Choosing moments to bound the energy of a seven-site cluster with 12 bonds in the extended Hubbard model

The seven sites have one orbital each, and the 12 bonds are 1–2–3–4–5–6, 1–4, 1–5, 1–7, 2–4, 2–6, 2–7 and 3–7. The Hamiltonian is H = −t Σ hᵢⱼ + U Σ nᵢ↑nᵢ↓ + V Σ (nᵢ − 1)(nⱼ − 1), where hᵢⱼ = Σσ (c†ᵢσ cⱼσ + h.c.) hops along a bond. Here t = −1, U = 3 and V = 1.5 on the bonds, so energies are in units of |t|.

E₀ is the lowest energy of this finite lattice model with nine electrons. Which of 11 families of constraints raise a lower bound on it most?

Bounds are rounded outwards (lower ones down, upper ones up), and in the table of candidates, shares between 1.5% and 2% are rounded down. Unless stated otherwise, gaps and percentages come from the printed numbers.

The one-electron levels are −2.210, −2, −0.801, 0, 0.285, 1.092 and 3.634, so nine free electrons leave an open shell, with one in the orbital at 0.285, at a total of −9.74. With the interaction, the best determinant found gives E₀ ≤ −1.7948, and a Lanczos vector of spin 1/2 over 735 determinants gives E₀ ≤ −2.2149. Their difference, 0.4201, serves as the correlation energy.

A ground state chosen with total Sᶻ = ½ makes the matrix ⟨A†B⟩ positive semidefinite for A, B in any list of operators, and has ⟨A†(Σnᵢ − 9)⟩ = ⟨A†(Sᶻ − ½)⟩ = 0, so the least ⟨H⟩ under these conditions is a lower bound. The first list has 1, cᵢσ, nᵢ, nᵢ↑nᵢ↓, cᵢ↑cᵢ↓, the spins Sᵢ and their adjoints. Averaging over the symmetry (1↔4, 3↔7) leaves 178 unknown moments, and the bound is −4.6821. No state has the optimal moments found. They make site 5 empty, single and double with probabilities p₀ = 0.458, p₁ = 0.000 and p₂ = 0.542, for which Cauchy–Schwarz limits √(⟨h₁₅⟩² + ⟨h₄₅⟩² + ⟨h₅₆⟩²) to √(8p₁)(√p₀ + √p₂) = 0.00, yet they have √(1.036² + 1.036² + 0.917²) = 1.73.

At site 3 the equations of motion are
  [c₃↑, H] = c₂↑ + c₄↑ + c₇↑ + 3n₃↓c₃↑ + φc₃↑,
  [n₃↓c₃↑, H] = 3n₃↓c₃↑ + φn₃↓c₃↑ + (n₃↓c₂↑ − S⁻₃c₂↓ + c†₂↓c₃↑c₃↓) + (n₃↓c₄↑ − S⁻₃c₄↓ + c†₄↓c₃↑c₃↓) + (n₃↓c₇↑ − S⁻₃c₇↓ + c†₇↓c₃↑c₃↓),
where φ = 1.5(n₂ − 1) + 1.5(n₄ − 1) + 1.5(n₇ − 1) is the potential of the other sites.
They suggest some of these 11 candidates, each taken together with adjoints, spin-rotated images and i ↔ j:
- Hubbard operators: nᵢ↓cᵢ↑ on the 7 sites
- bond hops: c†ᵢσ cⱼσ′ on the 12 bonds
- bond pairs: cᵢσ cⱼσ′ on the 12 bonds
- spin-dressed electrons: Sᶻᵢcⱼ↑ + S⁻ᵢcⱼ↓ on the 12 bonds
- charge-dressed electrons: nᵢcⱼ↑ on the 12 bonds
- electron triples: cᵢ↑cᵢ↓cⱼ↑ on the 12 bonds
- spin-dressed Hubbard operators: Sᶻᵢ(nⱼ↓ − ½)cⱼ↑ + S⁻ᵢ(nⱼ↑ − ½)cⱼ↓ on the 12 bonds
- distant spin dressings: Sᶻᵢcₖ↑ + S⁻ᵢcₖ↓ on the 9 pairs i, k two bonds apart
- distant charge dressings: nᵢcₖ↑ on the 9 pairs i, k two bonds apart
- two-site density matrices: ρ ⪰ 0 on the 12 bonds
- three-site density matrices: ρ ⪰ 0 on the 22 connected triples

Each round tries every candidate left. The table gives the share of the remaining gap that it closes, and the best is kept. A row ends when its family is kept. We stop after six rounds. Figures for sets whose bounds aren't printed use unrounded values.

candidate | round 1 | round 2 | round 3 | round 4 | round 5 | round 6
Hubbard operators | 6% | 1.8% | 0.4% | 27% | 39%
bond hops | 70%
bond pairs | 11% | 29%
spin-dressed electrons | 3% | 5% | 5% | 20% | 25% | 32%
charge-dressed electrons | 49% | 21% | 12% | 29%
electron triples | 7% | 7% | 1% | 1% | 1% | 4%
spin-dressed Hubbard operators | 0.4% | 0% | 0% | 0% | 1.6% | 9%
distant spin dressings | 0.2% | 1.6% | 0.4% | 7% | 11% | 15%
distant charge dressings | 42% | 20% | 13%
two-site density matrices | 18% | 3% | 0.1% | 0.1% | 0.5% | 4%
three-site density matrices | 59% | 23% | 9% | 15% | 21% | 30%

round | added | moments | largest block | seconds for the kept set | E₀ ≥ | gap/correlation energy
1 | bond hops | 743 | 42 | 1.0 | −2.9534 | 176%
2 | bond pairs | 840 | 42 | 1.4 | −2.7404 | 125%
3 | distant charge dressings | 1034 | 42 | 1.7 | −2.6734 | 109%
4 | charge-dressed electrons | 1478 | 42 | 3.1 | −2.5400 | 77%
5 | Hubbard operators | 1478 | 42 | 3.7 | −2.4146 | 48%
6 | spin-dressed electrons | 2351 | 43 | 13 | −2.3515 | 33%

The Hubbard operators work together with the distant charge dressings: they raise the bound by 0.002 in round 3, but by 0.126 in round 4. Once the bond hops are in, the gain from three-site density matrices falls from 1.450 to 0.169. Leaving one family out of the final set multiplies its gap by 1.17 (bond hops), 1.06 (bond pairs), 1.88 (distant charge dressings), 2.0 (charge-dressed electrons), 1.78 (Hubbard operators) and 1.46 (spin-dressed electrons).

Here are some uncertified moments of the optima found, beside the symmetry-averaged trial state's. Some spin correlations are left out.

moment | round 1 | round 2 | round 6 | trial state
⟨n₁⟩ | 1.329 | 1.337 | 1.378 | 1.405
⟨n₂⟩ | 1.082 | 1.050 | 0.960 | 0.922
⟨n₃⟩ | 1.337 | 1.347 | 1.365 | 1.372
⟨n₅⟩ | 1.138 | 1.129 | 1.050 | 1.036
⟨n₆⟩ | 1.449 | 1.454 | 1.503 | 1.489
⟨n₁↑n₁↓⟩ | 0.436 | 0.421 | 0.450 | 0.476
⟨n₂↑n₂↓⟩ | 0.331 | 0.274 | 0.214 | 0.196
⟨n₃↑n₃↓⟩ | 0.399 | 0.409 | 0.432 | 0.442
⟨n₅↑n₅↓⟩ | 0.351 | 0.296 | 0.254 | 0.242
⟨n₆↑n₆↓⟩ | 0.496 | 0.469 | 0.514 | 0.500
⟨h₁₂⟩ | −0.550 | −0.429 | −0.352 | −0.268
⟨h₁₄⟩ | −0.799 | −0.873 | −0.990 | −1.144
⟨h₁₅⟩ | −0.904 | −0.986 | −1.051 | −1.132
⟨h₁₇⟩ | −0.581 | −0.513 | −0.354 | −0.265
⟨h₂₃⟩ | −0.884 | −0.898 | −0.941 | −0.940
⟨S₁·S₂⟩ | – | – | −0.001 | 0.004
⟨S₁·S₄⟩ | – | – | −0.121 | −0.145
⟨S₁·S₅⟩ | – | – | −0.133 | −0.146
⟨S₁·S₇⟩ | – | – | −0.013 | −0.002

The mean occupations per one-electron orbital, each rounded on its own, are:

level | round 1 | round 2 | round 6 | trial state
−2.210 | 1.967 | 1.956 | 1.919 | 1.911
−2.000 | 1.999 | 1.969 | 1.968 | 1.980
−0.801 | 1.885 | 1.859 | 1.802 | 1.812
0.000 | 1.493 | 1.614 | 1.793 | 1.971
0.285 | 1.288 | 1.202 | 1.169 | 1.056
1.092 | 0.352 | 0.394 | 0.308 | 0.231
3.634 | 0.015 | 0.005 | 0.042 | 0.038

With the multipliers checked in interval arithmetic, the families kept give −2.3515 ≤ E₀ ≤ −2.2149. For other values of V, here is the bracket with the first list and Hubbard operators, and the share of it that one more family closes. Families that would need 1800 moments or more in the original model are left out.

V | 0 | 0.375 | 0.75 | 3
E₀ ≤ | −1.909 | −1.861 | −1.869 | −6.539
E₀ ≥ | −2.434 | −2.776 | −3.197 | −10.270
bond hops | 12% | 45% | 57% | 64%
bond pairs | 0.3% | 8% | 6% | 37%
spin-dressed electrons | 68% | 31% | 14% | 7%
charge-dressed electrons | 24% | 56% | 67% | 88%
electron triples | 0% | 16% | 10% | 26%
spin-dressed Hubbard operators | 17% | 9% | 4% | 4%
distant spin dressings | 58% | 24% | 9% | 3%
distant charge dressings | 18% | 58% | 70% | 66%
two-site density matrices | 12% | 27% | 25% | 37%